Lower bounds from spin-reflection positivity for a C₁₁H₁₁ radical with one square in the Hubbard model

The molecule is C₁₁H₁₁, with the SMILES [CH2]C(C=C)=CC1=CC(C=C)=C1. Its 11 carbons, numbered in that order, have one π orbital each, and the 11 bonds are 1–2–3–4, 5–6–7–8–9–10, 2–5, 6–11 and 8–11. The Hamiltonian is H = −t Σ hᵢⱼ + U Σ nᵢ↑nᵢ↓, where hᵢⱼ = Σσ (c†ᵢσ cⱼσ + h.c.) hops along a bond. Here t = 1 and U = 2, so energies are in units of t.

E(M) is the lowest energy of this finite lattice model with 11 π electrons and Sᶻ = M, that is, with total spin at least M. We certify these energies and the spin gap.

Bounds are rounded outwards (lower ones down, upper ones up), unless marked ≈. Differences and percentages come from the printed numbers, and errors marked < are rounded up.

Atoms 1, 3, 5, 7, 9 and 11 form one sublattice, against five in the other, and we start from half the difference, M = 1/2. Exchange particles and holes for the down spins, with a sign on one sublattice. A state becomes a 462×462 matrix W, indexed by the occupations a of six up electrons and b of six down holes. H acts as L(W) = TW + WT + D∘W, where T is the spinless hopping, ∘ multiplies entries, and D(a, b) = 12 − 2a·b. The cross term is minus a Gram matrix.

Replacing a Hermitian W by |W| can't raise that term and changes no other, so some lowest state has W₀ ⪰ 0 (Lieb). If W ≻ 0 and L(W) ⪰ eW, then E(1/2) tr(W₀W) = tr(W₀L(W)) ≥ e tr(W₀W). This matrix form of Barta's bound needs only 462×462 factorizations for 213,444 amplitudes. The Hückel levels are ±2.314, ±1.848, ±1.234, ±0.765, ±0.350 and 0. W = 1 has L(W) = 2T, so the lowest six give e ≈ 2×(−6.511) = −13.022. The best determinant found gives −7.98485 and a converged Lanczos vector −8.69275. Errors below are measured from the latter, as shares of the correlation energy between the two, 0.70790.

The matrix exp(−βT) is a projected spin-density-wave state, and multiplying its entries by exp(−gD), a Gutzwiller factor, keeps it positive. With tr W² = 1 and δ = 10⁻⁷ added to the diagonal, the largest e and the Rayleigh quotient bracket E(1/2) (a dash is below −100):

β | g = 0 | g = 0.05 | g = 0.1 | g = 0.2 | g = 0.3
0.3 | [−10.4, −5.4] | [−10.6, −5.1] | [−10.8, −4.8] | [−11.1, −4.1] | [−11.4, −3.5]
0.5 | [−9.58, −7.1] | [−9.8, −6.8] | [−10.0, −6.5] | [−10.3, −5.9] | [−10.7, −5.1]
0.7 | [−22, −7.78] | [−9.8, −7.70] | [−9.40, −7.5] | [−9.8, −7.0] | [−10.2, −6.3]
1.5 | [–, −8.03] | [−41, −8.27] | [−17.4, −8.41] | [−9.05, −8.40] | [−9.40, −8.04]
3 | [–, −7.86] | [−60, −8.18] | [−30, −8.41] | [−17.0, −8.58] | [−14.4, −8.38]
10 | [–, −7.77] | [–, −8.11] | [−79, −8.35] | [−46, −8.55] | [−33, −8.39]

The best lower bound here, at β = 1.5 and g = 0.2, errs by 50%, and the best upper bound, at β = 3 and g = 0.2, by 16%. The latter state's own lower bound is worse than that of W = 1. Lanczos vectors grown from W = 1 needn't be positive, so δ is tuned for their lower bounds.

steps | least eigenvalue of W | δ | E(1/2) ≥ | error | E(1/2) ≤ | error
4 | −0.03 | 0.1 | −10.47 | 251% | −7.141 | 219%
8 | −0.009 | 0.1 | −9.40 | 100% | −8.444 | 35%
12 | −0.009 | 0.3 | −10.78 | 295% | −8.640 | 7.5%
16 | −0.007 | 0.3 | −11.45 | 389% | −8.681 | 1.7%
24 | −10⁻⁴ | 0.003 | −10.27 | 223% | −8.69269 | 0.0085%
32 | −3×10⁻⁶ | 10⁻⁴ | −8.769 | 11% | −8.69275 | <0.002%

After 91 Lanczos steps, W's eigenvalues begin 0.880, 0.265, 0.203, 0.168 and 0.149, and four of the 462 are below 10⁻⁷. With δ = 10⁻⁹ it proves −8.69276 ≤ E(1/2) ≤ −8.69275, in 3.0 s. Other sectors go the same way.

M | size of W | free electrons | E(M) ≥ | E(M) ≤ | E(M) − E(M − 1)
1/2 | 462 | −13.022 | −8.6928 | −8.6927 | –
3/2 | 330 | −12.322 | −8.2278 | −8.2277 | [0.4649, 0.4651]
5/2 | 165 | −10.792 | −7.2761 | −7.2760 | [0.9516, 0.9518]
7/2 | 55 | −8.324 | −5.6504 | −5.6503 | [1.6256, 1.6258]
9/2 | 11 | −4.628 | −3.1440 | −3.1439 | [2.5063, 2.5065]
11/2 | 1 | 0.000 | 0.0000 | 0.0000 | [3.1439, 3.1440]

So the ground state is a doublet, and the lowest state of higher spin is 0.4649 to 0.4651 above it, against 0.700 for free electrons.